Ising triangle of three spins with a uniform cavity mode

With Pauli matrices X, Y, Z, and no cut-off on the quanta, whose energy is the unit,
H = h + a†a + gV(a + a†), g = 0.5,
h = 0.5(X₁ + X₂ + X₃) − 0.5(Z₁Z₂ + Z₁Z₃ + Z₂Z₃),
V = X₁ + X₂ + X₃.
Enclose the lowest energy E.

Bounds, which may include a small safety margin, are rounded outwards (lower ones down, upper ones up). Gaps come from the printed numbers.

h has the lowest level −2.000. With |A|² = A†A, dropping |a + gV|² leaves h − 0.25V² ≥ −3.983, where
V² = 3 + 2(X₁X₂ + X₁X₃ + X₂X₃).
The bound ignores the commutators
C = [h, V] = −i(Y₁Z₂ + Z₁Y₂ + Y₁Z₃ + Z₁Y₃ + Y₂Z₃ + Z₂Y₃),
D = [V, C] = −4(Y₁Y₂ − Z₁Z₂ + Y₁Y₃ − Z₁Z₃ + Y₂Y₃ − Z₂Z₃),
C†C = 6 + 2(X₁X₂ + Y₁Y₂ + Z₁Z₂ + X₁X₃ + Y₁Y₃ + Z₁Z₃ + X₂X₃ + Y₂Y₃ + Z₂Z₃).

Eigenstates have ⟨[H, Va]⟩ = ⟨(C − V)a − gV²⟩ = 0. Adding cg times this and its adjoint turns the square into |a + g(1 − c)V − gcC|², and leaves h − g²[(1 + c²)V² − c(1 − c)D + c²C†C]. Its lowest level, a lower bound on E for any c, is at least −3.939 at c = 0.03, −3.919 at 0.05, −3.902 at 0.1, −3.927 at 0.15 and −3.992 at 0.2 (near the best of eleven values tried, 6 ms in all). For c = 0.1 the operator is
h − 0.2525V² + 0.0225D − 0.0025C†C = −0.7725 + 0.5(X₁ + X₂ + X₃) − 0.51(X₁X₂ + X₁X₃ + X₂X₃) − 0.095(Y₁Y₂ + Y₁Y₃ + Y₂Y₃) − 0.415(Z₁Z₂ + Z₁Z₃ + Z₂Z₃).

The adiabatic bound works with the coordinate q = (a + a†)/2 instead. The zero-point energy of an oscillator of frequency κ gives a†a ≥ (1 − κ²)q² − (1 − κ)/2, and what is left can be minimized at each q. The lowest level of h + qV is concave in q, so it lies above its chords, and its slope is at most 3 in size. At q = −1.75, −1.5, …, 1.75 it is at least −3.93, −3.233, −2.573, −2.001, −1.617, −1.501, −1.617, −2.001, −2.573, −3.233, −3.93, −4.646, −5.373, −6.106, −6.843. With κ = 0.1 the worst piece is −1.708 − 2.932q + 0.99q² − 0.45, at q ≈ 1.481, so E ≥ −4.329. A finer and wider grid gives −4.329 at κ = 0.1, and a coherent state at q = 1.5 gives E ≤ −3.855.

Ritz gives −2.833 with 1 quantum, −3.307 with 2, −3.728 with 4 and −3.8634 with 8. From below, E ≥ x if every 8×8 pivot Fₙ = h + n − x − (n + 1)g²VFₙ₊₁⁻¹V is positive, where a completed square shows Fₙ ≥ n/2 for large n. With that and Ritz at 25 quanta, E is in [−3.8656498, −3.8656497] (30 ms). Relative to the shift from h's level (≈ 1.87) the gaps are 6.3% (square), 1.9% (commutator) and 25% (adiabatic).

uncertified means | h | V² | D | C†C
lowest level at c = 0 | −1.87 | 8.46 | 6.93 | 12.00
at c = 0.1 | −1.77 | 8.76 | 4.77 | 12.00
Ritz state, with ⟨a†a⟩ ≈ 2.1 | −1.71 | 8.84 | 3.67 | 12.00

As g varies, with the lower bounds on the left:
g | square | commutator (c) | adiabatic (κ) | E | coherent state
0.125 | −2.111 | −2.094 (0.2) | −2.296 (0.7) | [−2.082, −2.081] | −2.068
0.25 | −2.459 | −2.406 (0.15) | −2.725 (0.4) | [−2.370, −2.369] | −2.342
0.375 | −3.074 | −2.997 (0.15) | −3.382 (0.2) | [−2.953, −2.952] | −2.933
0.5 | −3.983 | −3.902 (0.1) | −4.329 (0.1) | [−3.866, −3.865] | −3.855
0.75 | −6.696 | −6.637 (0.05) | −7.102 (0.05) | [−6.617, −6.616] | −6.612
1 | −10.583 | −10.543 (0.03) | −11.028 (0.05) | [−10.531, −10.530] | −10.529